Ising model on the checkerboard lattice: how to share the energy among clusters

The infinite checkerboard lattice consists of the integer points (x, y) with x + y odd, with metric R² = x² + y². Only symmetries that also keep the grid of points with x and y both even count. Each site has a spin σ = ±1, and H = Σ J σᵢσⱼ, counting each pair once, with couplings labelled by symmetry class.

class | R² | example | pairs per site
1 | 2 | (1,0) to (0,1) | 2
2 | 4 | (−1,0) to (1,0) | 1
2′ | 4 | (0,1) to (2,1) | 1
4 | 10 | (3,0) to (0,1) | 4

Bound the ground-state energy per site, E₀, for (J₁, J₂, J₂′, J₄) = (3, 1, 3, −2), (−5, 3, 2, 1) and (8, −7, −5, −3).

With spatial averages C = ⟨σᵢσⱼ⟩, the energy per site is E = 2J₁C₁ + J₂C₂ + J₂′C₂′ + 4J₄C₄. If a cluster's energy ε averages to E over its symmetry images, then E₀ ≥ min ε. Equal shares divide each coefficient by the number of such terms in the cluster. Optimized shares, from a linear program, move weight between terms that are congruent under the lattice's symmetries. Consistent marginals also allow differences of congruent products that are not in H, which average to zero too. Every bound is checked exactly on all states. The clusters need not be nested, and a site's letter also stands for its value.

sites | cluster | terms in C₁, C₂, C₂′, C₄ | states up to symmetry
6 | a (1,0), b (3,0), c (0,1), d (4,1), e (1,2), f (3,2) | 4, 2, 2, 4 | 24
7 | a (0,−1), b (2,−1), c (−1,0), d (1,0), e (3,0), f (0,1), g (2,1) | 8, 4, 2, 4 | 48
9 | a (1,−2), b (0,−1), c (2,−1), d (−1,0), e (1,0), f (3,0), g (0,1), k (2,1), l (1,2) | 12, 4, 4, 8 | 168
12 | a (0,−1), b (2,−1), c (−1,0), d (1,0), e (3,0), f (0,1), g (2,1), k (−1,2), l (1,2), m (3,2), o (0,3), p (2,3) | 16, 8, 6, 16 | 570

The 6-site cluster can be checked by hand. The table below lists its states up to symmetry and a flip of all spins, with their sums of the terms in C₁, C₂, C₂′, C₄, and their energies.
For (3, 1, 3, −2), equal shares for (C₁, C₂, C₂′, C₄) are (3/2, 1/2, 3/2, −2), which gives ε₁ ≥ −12.
For (−5, 3, 2, 1), equal shares are (−5/2, 3/2, 1, 1), which gives ε₂ ≥ −15.
For (8, −7, −5, −3), equal shares are (4, −7/2, −5/2, −3), which gives ε₃ ≥ −26.

abcdef | sums of its terms | 2ε₁ | 2ε₂ | 2ε₃
++++++ | 4, 2, 2, 4 | 4 | −2 | −16
+++++− | 2, 0, 0, 2 | −2 | −6 | 4
++++−− | 0, 2, −2, 0 | −4 | 2 | −4
+++−++ | 0, 2, 2, 0 | 8 | 10 | −24
+++−+− | 2, 0, 0, −2 | 14 | −14 | 28
+++−−+ | −2, 0, 0, 2 | −14 | 14 | −28
+++−−− | 0, 2, −2, 0 | −4 | 2 | −4
++−−++ | −4, 2, 2, −4 | 12 | 22 | −32
++−−+− | −2, 0, 0, −2 | 2 | 6 | −4
+−+++− | 0, −2, 2, 0 | 4 | −2 | 4
+−++−+ | 0, −2, −2, 0 | −8 | −10 | 24
+−+−+− | 4, −2, 2, −4 | 32 | −30 | 60
+−+−−+ | 0, −2, −2, 0 | −8 | −10 | 24
+−−++− | −4, −2, 2, 4 | −24 | 26 | −52

For (3, 1, 3, −2), take σ = −1 only where 3x + y ≡ 1, 3 mod 8 (8-site cell). Its moments (C₁, C₂, C₂′, C₄) are (−1/2, 0, 0, 1/2), so E₀ ≤ −7. The table gives a lowest state of each cluster under equal shares, and its lower bounds. Gaps, in brackets, are relative to the ordering energy (a uniformly random configuration’s energy minus this one’s), 7. Consistent marginals gain nothing over optimized shares on these clusters. An entry “same” repeats the bound to its left.

sites | lowest state | equal | optimized
6 | +−−++− | −12 (71%) | same
7 | +−−+++− | −27/2 (93%) | −38/5 (8.6%)
9 | ++−−−++−+ | −17/2 (21%) | −7
12 | +−−+++−+−−−+ | −17/2 (21%) | −7

So E₀ = −7. On 7 sites equal shares pick +−−+++−, which, averaged over the cluster's symmetries, gives ⟨ad⟩ = 0 but ⟨ac⟩ = −1, although these are congruent.

For (−5, 3, 2, 1), take σ = −1 only where x − y ≡ 1, 3 mod 8 (8-site cell). Its moments are (1/2, 0, 0, −1/2), so E₀ ≤ −7. Gaps, in brackets, are relative to the ordering energy, 7. Consistent marginals gain nothing over optimized shares on these clusters.

sites | lowest state | equal | optimized
6 | +−+−+− | −15 (114%) | same
7 | +−++−+− | −19/2 (36%) | −7
9 | ++++−+−−− | −22/3 (4.8%) | −7
12 | +−++−++−++−+ | −23/3 (9.5%) | −7

So E₀ = −7. On 7 sites equal shares pick +−++−+−, which gives ⟨af⟩ = 1 but ⟨cd⟩ = 0.

For (8, −7, −5, −3), take σ = −1 only where x ≡ 1 mod 2 (2-site cell). Its moments are (−1, 1, 1, −1), so E₀ ≤ −16. Gaps, in brackets, are relative to the ordering energy, 16. Consistent marginals gain nothing over optimized shares on these clusters.

sites | lowest state | equal | optimized
6 | +−−++− | −26 (63%) | same
7 | +−−+++− | −37/2 (16%) | −16
9 | +−−+++−−+ | −16 | same
12 | ++−−−++−−−++ | −16 | same

So E₀ = −16.

The linear programs for the two largest clusters took 0.08 s on 9 sites and 0.2 s on 12 sites.